The low levels of an electron and 3 charges in a line

Centres 1–3, of charges −0.25, 6, −0.25, are fixed on the z axis at −3, 0 and 3. An electron in ℝ³, at distances r₁, r₂, r₃ from them, has H = −½Δ + 0.25/r₁ − 6/r₂ + 0.25/r₃ in atomic units. Which levels lie below −1.445, and in what order?

Bounds are rounded outwards (lower ones down, upper ones up). Gaps come from the printed bounds.

The point group D∞h makes the sites within {1,3} equivalent. Sectors with axial angular momentum 0, 1, 2 are σ, π, δ, and g or u is the parity; πu, πg and δg are 2-fold. The second level of σg is called 2σg. One s orbital on each of the 3 sites spans 2×σg and σu, and the 9 p orbitals span σg, 2×σu, 2×πu and πg.

Charge 6 alone has shells at −18, −9/2 and −2, and the others add 0.167 at its site. First-order perturbation theory within each shell is uncertified, and its states, described in brackets, needn't resemble the true ones. Matched to each sector's levels by rank, it puts 1σg (1s) near −17.83, 1πu (2p) near −4.336, 2σg (2s) near −4.333, 1σu (2p) near −4.327, 3σg (mostly 3s) near −1.854, 2πu (3p) near −1.852, 1δg (3d) near −1.850, 1πg (3d) near −1.831, 2σu (3p) near −1.803 and 4σg (mostly 3d) near −1.790.

By Birman–Schwinger, the levels below −(1.7)²/2 are as many as the eigenvalues above 1.7 of Σ ZᵢPᵢₙ/n, where Zᵢ is site i's charge and Pᵢₙ projects on its shell n of Sturmians (hydrogen orbitals with exponent 1.7) in the inner product of −½Δ + 1.445. Past shell N, 0 ≤ 1/n ≤ 1/(N+1). The count is largest with 1/(N+1) for the charge 6 and 0 for the negative ones, and smallest the other way round. The larger count is finite once 6/(N+1) < 1.7, from N = 3 on. Interval arithmetic gives these numbers of levels in each sector, and of states in all:
N | σg | σu | πu | πg | δg | others | states | time
2 | ≥2 | ≥1 | ≥1 | ≥0 | ≥0 | ≥0 | ≥5 | 10 ms
3 | 4 | 2 | 2 | 1 | 1 | 0 | 14 | 20 ms
Once angular momentum 3 has no level, the centrifugal term empties all higher ones. So exactly 14 states, not counting spin, lie below −1.445.

Moving the exponent from 1.7 until a count changes encloses each level E.
level | N=4 (0.1 s) | N=8 (0.1 s) | N=20 (2.0 s) | functions | last gap/(−E)
1σg | [−18.01, −17.40] | [−18.00, −17.66] | [−17.870, −17.808] | 320 | 0.3%
2σg | [−4.47, −4.19] | [−4.362, −4.276] | [−4.348, −4.320] | 320 | 0.6%
3σg | [−1.96, −1.79] | [−1.871, −1.833] | [−1.861, −1.849] | 320 | 0.6%
4σg | [−1.89, −1.72] | [−1.818, −1.777] | [−1.7954, −1.7903] | 320 | 0.3%
1σu | [−4.48, −4.19] | [−4.395, −4.297] | [−4.3325, −4.3251] | 310 | 0.2%
2σu | [−1.89, −1.73] | [−1.839, −1.783] | [−1.8124, −1.8044] | 310 | 0.4%
1πu | [−4.5, −4.2] | [−4.405, −4.307] | [−4.3416, −4.3343] | 290 | 0.2%
2πu | [−1.94, −1.78] | [−1.884, −1.830] | [−1.8574, −1.8498] | 290 | 0.4%
1πg | [−1.94, −1.77] | [−1.859, −1.824] | [−1.8327, −1.8316] | 280 | 0.06%
1δg | [−1.99, −1.79] | [−1.875, −1.843] | [−1.85086, −1.84992] | 261 | 0.05%
Of 37 pairs of levels in different sectors, these columns order 20, 24 and 32. N = 20 proves 1σg < (2σg, 1πu, 1σu, not fully ordered) < (3σg, 2πu, 1δg, not fully ordered) < 1πg < 2σu < 4σg.

The counts are also what Lehmann's method needs. If (H−λ)(H+1.445) is negative on the span of m independent trial functions of a sector, the top m of its counted levels lie above λ. With Ritz's upper bounds, even-tempered s, p, d and f Gaussians of that symmetry give
1σg in [−17.83404, −17.83330], 2σg in [−4.33422, −4.33330], 3σg in [−1.8573, −1.8547] and 4σg in [−1.7958, −1.7928] (105 functions, 1.7 s);
1σu in [−4.32752, −4.32715] and 2σu in [−1.8090, −1.8068] (81 functions, 1.5 s);
1πu in [−4.33681, −4.33634] and 2πu in [−1.8559, −1.8519] (47 functions, 1.4 s);
1δg in [−1.8530, −1.8499] (22 functions, 0.6 s).
Taking the better of each pair of bounds, 1σg < 1πu < 2σg < 1σu < (3σg, 2πu, overlapping) < 1δg < 1πg < 2σu < 4σg.

The first excitation, to 1πu, costs between 13.4 and 13.5. Among the pairs of levels in different sectors that the first-order estimate orders, these bounds confirm 36 and reverse none.

With all lengths times 1.5, N = 20 gives 1σg in [−17.947, −17.846], 1πu in [−4.402, −4.384], 2σg in [−4.405, −4.370], 1σu in [−4.399, −4.382], 3σg in [−1.901, −1.889], 2πu in [−1.904, −1.889], 1δg in [−1.8966, −1.8934], 1πg in [−1.8898, −1.8864], 2σu in [−1.888, −1.873] and 4σg in [−1.8790, −1.8702]. These enclosures don't show that any pair changes order.